Rotating before bounding: the Majorana–Hubbard model on a graph of six sites and eight bonds

The γᵢ are Hermitian, with γᵢγⱼ + γⱼγᵢ = 2δᵢⱼ, and act on 8 states, of both fermion parities. A string is a Hermitian product such as iγ₁γ₂, and squares to 1. Enclose the lowest eigenvalue E₀ of
  (a) H = 3iγ₁γ₂ + 3iγ₂γ₃ + 3iγ₂γ₄ + 3iγ₂γ₅ + 3iγ₂γ₆ + 3iγ₃γ₆ + 3iγ₄γ₆ + 3iγ₅γ₆ + γ₂γ₃γ₅γ₆
  (b) H = −iγ₁γ₂ + iγ₂γ₃ + iγ₂γ₄ + iγ₂γ₅ + iγ₂γ₆ − 2iγ₃γ₆ − 2iγ₄γ₆ − 2iγ₅γ₆ + 2γ₁γ₂γ₄γ₆

Bounds, including intermediate ones, are rounded outwards (lower ones down, upper ones up). Percentages come from the rounded numbers as printed.

(a) A sum Σ aP of mutually anticommuting strings squares to Σ a², so it is at least −√(Σ a²). Splitting the terms into such groups,
  3iγ₁γ₂ + 3iγ₂γ₃ + 3iγ₂γ₄ + 3iγ₂γ₅ + 3iγ₂γ₆ ≥ −√(9 + 9 + 9 + 9 + 9) = −3√5
  3iγ₃γ₆ + 3iγ₄γ₆ + 3iγ₅γ₆ ≥ −√(9 + 9 + 9) = −3√3
  γ₂γ₃γ₅γ₆ ≥ −1
and E₀ ≥ −1 − 3√3 − 3√5 ≥ −12.9044.

A unitary U = exp(iθG/2) keeps the spectrum but changes this bound, so G and θ can be chosen to improve it. A string P that anticommutes with G becomes U†PU = cP + i·sPG, where c = cos θ and s = sin θ. G = iγ₂γ₆ with c = 0.6, s = 0.8 sends
  3iγ₁γ₂ → (9i/5)γ₁γ₂ − (12i/5)γ₁γ₆, 3iγ₂γ₃ → (9i/5)γ₂γ₃ + (12i/5)γ₃γ₆, 3iγ₂γ₄ → (9i/5)γ₂γ₄ + (12i/5)γ₄γ₆, 3iγ₂γ₅ → (9i/5)γ₂γ₅ + (12i/5)γ₅γ₆, 3iγ₃γ₆ → (9i/5)γ₃γ₆ − (12i/5)γ₂γ₃, 3iγ₄γ₆ → (9i/5)γ₄γ₆ − (12i/5)γ₂γ₄, 3iγ₅γ₆ → (9i/5)γ₅γ₆ − (12i/5)γ₂γ₅
and gives H′ = (9i/5)γ₁γ₂ − (12i/5)γ₁γ₆ − (3i/5)γ₂γ₃ + (21i/5)γ₃γ₆ − (3i/5)γ₂γ₄ + (21i/5)γ₄γ₆ − (3i/5)γ₂γ₅ + (21i/5)γ₅γ₆ + 3iγ₂γ₆ + γ₂γ₃γ₅γ₆.

Grouping again,
  (9i/5)γ₁γ₂ − (3i/5)γ₂γ₄ + γ₂γ₃γ₅γ₆ ≥ −2.145
  −(3i/5)γ₂γ₃ − (3i/5)γ₂γ₅ ≥ −0.849
  −(12i/5)γ₁γ₆ + 3iγ₂γ₆ + (21i/5)γ₃γ₆ + (21i/5)γ₄γ₆ + (21i/5)γ₅γ₆ ≥ −8.227
so E₀ ≥ −11.221.

For an upper bound, use the original H and start from the uniform mixture with iγ₁γ₂ = iγ₃γ₆ = −1. Apply U in turn for
  G = iγ₃γ₄, c₁ = 21/29, s₁ = 20/29
  G = iγ₂γ₆, c₂ = 15/17, s₂ = 8/17
  G = iγ₃γ₅, c₃ = 21/29, s₃ = 20/29
  G = iγ₁γ₆, c₄ = 12/13, s₄ = −5/13
Only products of the fixed strings have nonzero means in the starting state, so ⟨iγ₁γ₂⟩ = −c₂c₄ = −180/221, ⟨iγ₂γ₃⟩ = −c₁s₂c₃ = −3528/14297, ⟨iγ₂γ₄⟩ = −s₁s₂ = −160/493, ⟨iγ₂γ₅⟩ = −c₁s₂s₃ = −3360/14297, ⟨iγ₂γ₆⟩ = c₂s₄ = −75/221, ⟨iγ₃γ₆⟩ = −c₁c₂c₃c₄ = −79380/185861, ⟨iγ₄γ₆⟩ = −s₁c₂c₄ = −3600/6409, ⟨iγ₅γ₆⟩ = −c₁c₂s₃c₄ = −75600/185861, ⟨γ₂γ₃γ₅γ₆⟩ = 0. This gives ⟨H⟩ = 3·(−180/221) + 3·(−3528/14297) + 3·(−160/493) + 3·(−3360/14297) + 3·(−75/221) + 3·(−79380/185861) + 3·(−3600/6409) + 3·(−75600/185861) ≤ −10.0671.

Hence −11.221 ≤ E₀ ≤ −10.0671, a gap of 11% of the trial energy's depth below the spectrum's mean (at 0). Numerically (uncertified) E₀ ≈ −10.4874, so the lower bound has 64% of the slack.

(b) Grouping the terms,
  −iγ₁γ₂ + iγ₂γ₄ ≥ −√(1 + 1) = −√2
  iγ₂γ₃ + iγ₂γ₅ + 2γ₁γ₂γ₄γ₆ ≥ −√(1 + 1 + 4) = −√6
  iγ₂γ₆ − 2iγ₃γ₆ − 2iγ₄γ₆ − 2iγ₅γ₆ ≥ −√(1 + 4 + 4 + 4) = −√13
and E₀ ≥ −√2 − √6 − √13 ≥ −7.4693.

G = iγ₂γ₆ with c = 0.6, s = 0.8 sends
  −iγ₁γ₂ → −(3i/5)γ₁γ₂ + (4i/5)γ₁γ₆, iγ₂γ₃ → (3i/5)γ₂γ₃ + (4i/5)γ₃γ₆, iγ₂γ₄ → (3i/5)γ₂γ₄ + (4i/5)γ₄γ₆, iγ₂γ₅ → (3i/5)γ₂γ₅ + (4i/5)γ₅γ₆, −2iγ₃γ₆ → −(6i/5)γ₃γ₆ + (8i/5)γ₂γ₃, −2iγ₄γ₆ → −(6i/5)γ₄γ₆ + (8i/5)γ₂γ₄, −2iγ₅γ₆ → −(6i/5)γ₅γ₆ + (8i/5)γ₂γ₅
and gives H′ = −(3i/5)γ₁γ₂ + (4i/5)γ₁γ₆ + (11i/5)γ₂γ₃ − (2i/5)γ₃γ₆ + (11i/5)γ₂γ₄ − (2i/5)γ₄γ₆ + (11i/5)γ₂γ₅ − (2i/5)γ₅γ₆ + iγ₂γ₆ + 2γ₁γ₂γ₄γ₆.
G = γ₁γ₃γ₄γ₆ with c = 0.96, s = 0.28 sends
  −(3i/5)γ₁γ₂ → −(72i/125)γ₁γ₂ − 0.168γ₂γ₃γ₄γ₆, (11i/5)γ₂γ₃ → (264i/125)γ₂γ₃ − 0.616γ₁γ₂γ₄γ₆, (11i/5)γ₂γ₄ → (264i/125)γ₂γ₄ + 0.616γ₁γ₂γ₃γ₆, −(2i/5)γ₅γ₆ → −(48i/125)γ₅γ₆ + 0.112γ₁γ₃γ₄γ₅, iγ₂γ₆ → (24i/25)γ₂γ₆ − 0.28γ₁γ₂γ₃γ₄, 2γ₁γ₂γ₄γ₆ → 1.92γ₁γ₂γ₄γ₆ + (14i/25)γ₂γ₃
and gives H″ = −(72i/125)γ₁γ₂ − 0.168γ₂γ₃γ₄γ₆ + (4i/5)γ₁γ₆ + (334i/125)γ₂γ₃ + 1.304γ₁γ₂γ₄γ₆ − (2i/5)γ₃γ₆ + (264i/125)γ₂γ₄ + 0.616γ₁γ₂γ₃γ₆ − (2i/5)γ₄γ₆ + (11i/5)γ₂γ₅ − (48i/125)γ₅γ₆ + 0.112γ₁γ₃γ₄γ₅ + (24i/25)γ₂γ₆ − 0.28γ₁γ₂γ₃γ₄.

Grouping again,
  −(72i/125)γ₁γ₂ + (334i/125)γ₂γ₃ + (264i/125)γ₂γ₄ + (11i/5)γ₂γ₅ + (24i/25)γ₂γ₆ ≥ −4.207
  −0.28γ₁γ₂γ₃γ₄ + 0.112γ₁γ₃γ₄γ₅ + (4i/5)γ₁γ₆ − (2i/5)γ₃γ₆ − (2i/5)γ₄γ₆ ≥ −1.026
  0.616γ₁γ₂γ₃γ₆ + 1.304γ₁γ₂γ₄γ₆ − 0.168γ₂γ₃γ₄γ₆ − (48i/125)γ₅γ₆ ≥ −1.502
so E₀ ≥ −6.735.

For an upper bound, use the original H and start from the uniform mixture with iγ₁γ₂ = iγ₃γ₆ = 1. Apply U in turn for
  G = iγ₃γ₄, c₁ = 3/5, s₁ = 4/5
  G = iγ₃γ₅, c₂ = 21/29, s₂ = 20/29
  G = iγ₂γ₆, c₃ = 12/13, s₃ = −5/13
  G = iγ₁γ₆, c₄ = 40/41, s₄ = 9/41
Then ⟨iγ₁γ₂⟩ = c₃c₄ = 480/533, ⟨iγ₂γ₃⟩ = c₁c₂s₃ = −63/377, ⟨iγ₂γ₄⟩ = s₁s₃ = −4/13, ⟨iγ₂γ₅⟩ = c₁s₂s₃ = −60/377, ⟨iγ₂γ₆⟩ = −c₃s₄ = −108/533, ⟨iγ₃γ₆⟩ = c₁c₂c₃c₄ = 6048/15457, ⟨iγ₄γ₆⟩ = s₁c₃c₄ = 384/533, ⟨iγ₅γ₆⟩ = c₁s₂c₃c₄ = 5760/15457, ⟨γ₁γ₂γ₄γ₆⟩ = −s₁ = −4/5. This gives ⟨H⟩ = −480/533 − 63/377 − 4/13 − 60/377 − 108/533 − 2·(6048/15457) − 2·(384/533) − 2·(5760/15457) + 2·(−4/5) ≤ −6.3058.

Hence −6.735 ≤ E₀ ≤ −6.3058, a gap of 6.8% of the trial energy's depth below the spectrum's mean (at 0). Numerically E₀ ≈ −6.3276, so the lower bound has 95% of the slack.